Temple and Schur bounds for Cr₄ as a cubane

All 4 sites are Cr³⁺ (s = 3/2). H = Σ J Sᵢ·Sⱼ over 6 bonds (model values, cm⁻¹):
J = 14 on 2–4
J = 12 on 1–3, 1–4, 2–3
J = 8 on 1–2, 3–4
Bound E(S), the lowest energy of total spin S, and find the ground state's spin.

Bounds are rounded outwards (lower ones down, upper ones up), and the terms of Schur's sum are rounded up. Errors and differences come from the printed numbers.

With S(…) summing spins, H is H₀ = 8 S₁·S₂ + 8 S₃·S₄ + 12 S(1,2)·S(3,4) plus V = 2 S₂·S₄. If S(1,2) and S(3,4) have spins a and b, H₀ has Kambe's levels ε = −2 a(a+1) − 2 b(b+1) + 6 S(S+1) − 60. Also 2 S₂·S₄ ≥ −2×(3/2)×(3/2 + 1) = −7.5.

By Weyl, a sector's nth level is at least its nth ε − 7.5; ρ is this bound for n = 2. Its first Kambe state has ⟨H⟩ = η ≥ E, where each bond of V adds J × projection factors × the dot product of the groups it joins. V's squared elements w to other states follow from 6j symbols, and only nonzero ones are listed. Temple gives E ≥ η − Σw/(ρ − η) if η < ρ. The Schur complement gives E ≥ L if L < ρ and Σ w/(ε − 7.5 − L) ≤ η − L.

S = 0, 4 multiplets: (a, b) = (3, 3) at ε = −108, (2, 2) at −84, (1, 1) at −68, (0, 0) at −60.
  η = −108 + 2×(1/2)×(1/2)×(−12) = −114, and ρ = −91.5.
  To (2, 2) at −84: w = 2²×63/80 = 3.15
  Temple: E ≥ −114 − 3.15/22.5 ≥ −114.140.
  Schur: L = −114.14 works, as 3.15/22.64 ≤ 0.1392 ≤ 0.14.

S = 1, 9 multiplets: (a, b) = (3, 3) at ε = −96, (2, 3) at −84, (3, 2) at −84, (2, 2) at −72, …
  η = −96 + 2×(1/2)×(1/2)×(−11) = −101.5, and ρ = −91.5.
  To (2, 3) at −84: w = 2²×1/4 = 1
  To (3, 2) at −84: w = 2²×1/4 = 1
  To (2, 2) at −72: w = 2²×7/10 = 2.8
  Temple: E ≥ −101.5 − 4.8/10 ≥ −101.980.
  Schur: L = −101.82 works, as 1/10.32 + 1/10.32 + 2.8/22.32 ≤ 0.0969 + 0.0969 + 0.1255 = 0.3193 ≤ 0.32.

Diagonalization certifies −114.117089 ≤ E(0) ≤ −114.117088. Errors from that upper end, relative to η − E ≈ −114 + 114.117088 = 0.117088, with Schur and Ritz keeping the lowest Kambe states exactly:
  Weyl: ≥ −115.5 (1181%)
  Temple: ≥ −114.140 (20%)
  1 state: ≥ −114.14 (20%), ≤ −114 (100%)
  2 states: ≥ −114.11724 (0.13%), ≤ −114.11616 (0.79%)
  3 states: ≥ −114.117090 (<0.01%), ≤ −114.117081 (<0.01%)
Second-order perturbation theory, −114 − 3.15/24 ≈ −114.131, is too low by 12% of η − E.

For other spins Weyl gives E(2) ≥ −79.5 from (3, 3), E(3) ≥ −43.5 from (3, 3), E(4) ≥ 4.5 from (3, 3), and no less for the rest. So S = 0 is lowest, by between −101.82 + 114.117088 = 12.297088 and −101.5 + 114.117089 = 12.617089 cm⁻¹.